Making a bootstrap see the offset charge of a Cooper-pair box with Josephson energy −cos φ + 0.5 cos 4φ

An island has H = 4(n − g)² + V in units of e²/2C, with V = −cos φ + 0.5 cos 4φ and offset charge g = 0.2. The phase has period 2π, and n = −i d/dφ counts Cooper pairs, with no cut-off. Bound the ground energy E₀.

Bounds, including those on the charging energy, ε and the shift, are rounded outwards (lower ones down, upper ones up). Gaps and percentages come from the printed numbers.

The charging energy is 4n² − 1.6n + 0.16. With u = exp(iφ), n − g has the same commutators as n, so squares alone can't prove more than the ground energy at g = 0. But charges are integers, which makes P = n(n − 1) nonnegative.

Subtracting
  1.1n(n − 1)
leaves the charging energy 2.9n² − 0.5n + 0.16, which is at least 0.1384 for all real n. Its offset can only raise the energy, so E₀ ≥ 0.1384 + min ε, where ε is the local energy of any exp F under 2.9n² + V. Take
  F = 0.24 cos φ − 0.01 cos 4φ
  ∂F = −0.24 sin φ + 0.04 sin 4φ
  ε = −0.08584 − 0.304 cos φ + 0.08352 cos 2φ + 0.02784 cos 3φ + 0.036 cos 4φ − 0.02784 cos 5φ + 0.00232 cos 8φ
A sum of squares proves ε ≥ −0.35, so E₀ ≥ −0.2116. With more harmonics,
  F = 0.33 cos φ − 0.01 cos 2φ − 0.01 cos 4φ
  ε = −0.160805 − 0.02386 cos φ + 0.039585 cos 2φ + 0.01914 cos 3φ + 0.03658 cos 4φ − 0.03828 cos 5φ + 0.00232 cos 6φ + 0.00232 cos 8φ
Now ε ≥ −0.26, so E₀ ≥ −0.1216. On the charge states −1, 0, 1, 2,
  H = [5.76, −0.5, 0, 0; −0.5, 0.16, −0.5, 0; 0, −0.5, 2.56, −0.5; 0, 0, −0.5, 12.96],
and the vector (0.09, 1, 0.2, 0.01) gives E₀ ≤ 0.0176.

Level L imposes ⟨O†O⟩ ≥ 0 on products of up to L of V's exponentials, or up to L − 1 and one charge, and ⟨O†PO⟩ ≥ 0 on products of up to L − 1. The duals are checked exactly. The gap is the distance to the best upper bound, relative to the shift E₀(g) − E₀(0) ≈ 0.139.

L | free moments | lower bound without P | with P | gap | seconds
1 | 10 | −0.27 | −0.20 | 1.5 | 0.02
2 | 32 | −0.12376 | 0.01473 | 0.0042 | 0.06
3 | 56 | −0.12372224 | 0.01531909 | 8.6×10⁻⁷ | 0.3

A trial state with |n| ≤ 30 gives E₀ ≤ 0.01531921. At g = 0, the last bound without P and a similar trial state put E₀(0) in [−0.12372224, −0.12372222], so the shift lies in [0.13904131, 0.13904145]. At level 2 the heaviest term with P is about 1.5 O†PO, with O ≈ 1 − 0.1u⁻¹, rounded to tenths and without any smaller terms.

kept at level 2 (selected cases) | lower bound | part of the full gain
no P | −0.1238 | 0%
only ⟨P⟩ ≥ 0 | −0.0265 | 70.3%
everything | 0.0147 | 100%

The last optimum without P has ⟨n⟩ = g and ⟨n(n − 1)⟩ = −0.13, which no integer charge allows.

As the offset varies:

g | E₀, from level 2 and a trial state
0.1 | [−0.08880, −0.08840]
0.3 | [0.17697, 0.17776]
0.4 | [0.36472, 0.36568]
0.5 | [0.4674, 0.4687]